How small can U⁷⁰⁺ be?

U⁷⁰⁺ (titanium-like uranium) has 22 electrons and a fixed nucleus, with H = Σᵢ(−½∇ᵢ² − 92/rᵢ) + W (continuum, nonrelativistic, atomic units), where W sums 1/rᵢⱼ over 231 pairs. What do bounds on energies prove about ⟨Σrᵢ⟩, ⟨Σrᵢ²⟩ and ⟨Σ1/rᵢ²⟩ in an exact ground state, of energy E?

Bounds are rounded outwards (lower ones down, upper ones up), as are the two percentages that pin ⟨Σ1/rᵢ²⟩. The gap and percentages come from the printed numbers.

The Hartree–Fock determinant [Ar] 3d⁴ ⁵D gives E ≤ −20375. So for an observable A and any number t, a lower bound L on H + tA gives, in the ground state, t⟨A⟩ ≥ L − E ≥ L + 20375. Smearing the 22 electrons to Gaussians of width s lowers their repulsion, and their difference from a screening charge (charges q shaped like exp(−r²/a²)) has a positive Coulomb energy. Dropping that square gives Onsager's inequality W ≥ Σᵢu(rᵢ) − D, with u(r) = maxₛ[Σq erf(r/√(a² + s²))/r − 1/(√(2π)s)] and D = ΣΣqq′/√(π(a² + a′²)). That leaves independent electrons, whose lowest levels we add up. At t = 0, (q, a) = (1.8, 0.016), (6.6, 0.048), (13.3, 0.13) gives D ≤ 2171.60 (the unrounded sum of self-energies near 80.8, 362, 543 and cross terms near 265, 206, 715). At a few radii, with one term for each Gaussian and the smeared electron's self-energy last, adding the terms as rounded:

r | best s | u(r) | screened charge 92 − ru
0.01 | 0.011 | 96 + 149 + 115 − 36 = 324 | 88.8
0.02 | 0.014 | 73 + 141 + 114 − 28 = 300 | 86.0
0.05 | 0.024 | 35.5 + 107.2 + 108.3 − 16.6 = 234.4 | 80.3
0.1 | 0.041 | 18.0 + 64.3 + 93.2 − 9.7 = 165.8 | 75.4
0.2 | 0.078 | 9.0 + 32.9 + 62.4 − 5.1 = 99.2 | 72.2

Lower bounds on the filled levels of −½∇² − 92/r + u are 1s² −3923.70, 2s² −844.76, 2p⁶ −827.65, 3s² −336.72, 3p⁶ −329.15, 3d⁴ −315.87, so E ≥ −18414.64 − 2171.60 ≥ −20587. That gap, 212 or 1.0% of the upper bound's size, gets divided by t, so t can't be small, while a large t distorts the atom.

The virial theorem puts the kinetic energy at T ≤ 20587. Hardy's inequality gives ⟨Σ1/rᵢ²⟩ ≤ 8T ≤ 164696. Filling oscillator shells, 2 × 1.5 + 6 × 2.5 + 12 × 3.5 + 2 × 4.5 = 69, gives ⟨Σrᵢ²⟩ ≥ 69²/2T ≥ 0.115. Filling hydrogenic ones gives ⟨Σ1/rᵢ⟩ ≤ 2√((2/2 + 8/8 + 12/18)T) ≤ 469, so ⟨Σrᵢ⟩ ≥ 22²/469 ≥ 1.03. Adding tA to the one-electron potential, and refitting the screening, gives, around the best t:

A | t | L | ⟨A⟩
Σ1/rᵢ² | −0.015 | −21290 | ≤ 61000
Σ1/rᵢ² | −0.03 | −22105 | ≤ 57667
Σ1/rᵢ² | −0.07 | −25195 | ≤ 68858
Σ1/rᵢ² | 0.02 | −19779 | ≥ 29800
Σ1/rᵢ² | 0.05 | −18769 | ≥ 32120
Σ1/rᵢ² | 0.1 | −17465 | ≥ 29100
Σrᵢ | 500 | −19492 | ≥ 1.76
Σrᵢ | 1000 | −18492 | ≥ 1.88
Σrᵢ | 2000 | −16667 | ≥ 1.85
Σrᵢ² | 2000 | −19985 | ≥ 0.195
Σrᵢ² | 5000 | −19306 | ≥ 0.213
Σrᵢ² | 10000 | −18350 | ≥ 0.202

With the term 5000r², (q, a) = (2, 0.017), (6.3, 0.052), (13.6, 0.1) gives D ≤ 2556.47 and, per electron, the lower bounds 1s² −3894.67, 2s² −796.60, 2p⁶ −784.87, 3d¹⁰ −223.53, 3p² −210.82, so H + tA ≥ −16748.70 − 2556.47 ≥ −19306. Hence ⟨Σrᵢ²⟩ ≥ (−19306 + 20375)/5000 ≥ 0.213. Compared with t = 0, this filling has 6 more in 3d, with 2 fewer in 3s and 4 fewer in 3p.

With the term 1000r, (q, a) = (1.8, 0.017), (7.4, 0.051), (12.8, 0.11) gives D ≤ 2493.26 and, per electron, the lower bounds 1s² −3885.38, 2s² −759.28, 2p⁶ −751.29, 3d¹⁰ −184.28, 3p² −179.37, so H + tA ≥ −15998.60 − 2493.26 ≥ −18492. Hence ⟨Σrᵢ⟩ ≥ (−18492 + 20375)/1000 ≥ 1.88.

The term −0.03/r² lowers the effective l of s states to √(¼ − 0.06) − ½ = −0.064. Then (q, a) = (1.8, 0.015), (6.7, 0.046), (13.4, 0.13) gives D ≤ 2250.40 and, per electron, the lower bounds 1s² −4508.30, 2s² −906.27, 2p⁶ −842.91, 3s² −351.90, 3p⁶ −332.53, 3d⁴ −317.07, so H + tA ≥ −19853.86 − 2250.40 ≥ −22105. Hence ⟨Σ1/rᵢ²⟩ ≤ (−22105 + 20375)/(−0.03) ≤ 57667.

For comparison, per electron in the determinant's (not canonical) orbitals:

subshell | ⟨1/r²⟩ | ⟨r⟩ | ⟨r²⟩
1s | 16760 | 0.0164 | 0.000361
2s | 1926 | 0.0683 | 0.00545
2p | 641 | 0.0576 | 0.00400
3s | 499 | 0.163 | 0.0300
3p | 166 | 0.153 | 0.0271
3d | 96.8 | 0.132 | 0.0200
sum over all 22 | 43599 | 2.29 | 0.338

So ⟨Σ1/rᵢ²⟩, of which 1s supplies 77%, is pinned between 73% and 133% of the determinant's value. The bound on ⟨Σrᵢ⟩ reaches 82% (from T alone, 45%), and that on ⟨Σrᵢ²⟩, of which 3p supplies 48%, reaches 63% (from T alone, 34%). Neither gets an upper bound, since for t < 0 the energy is unbounded below.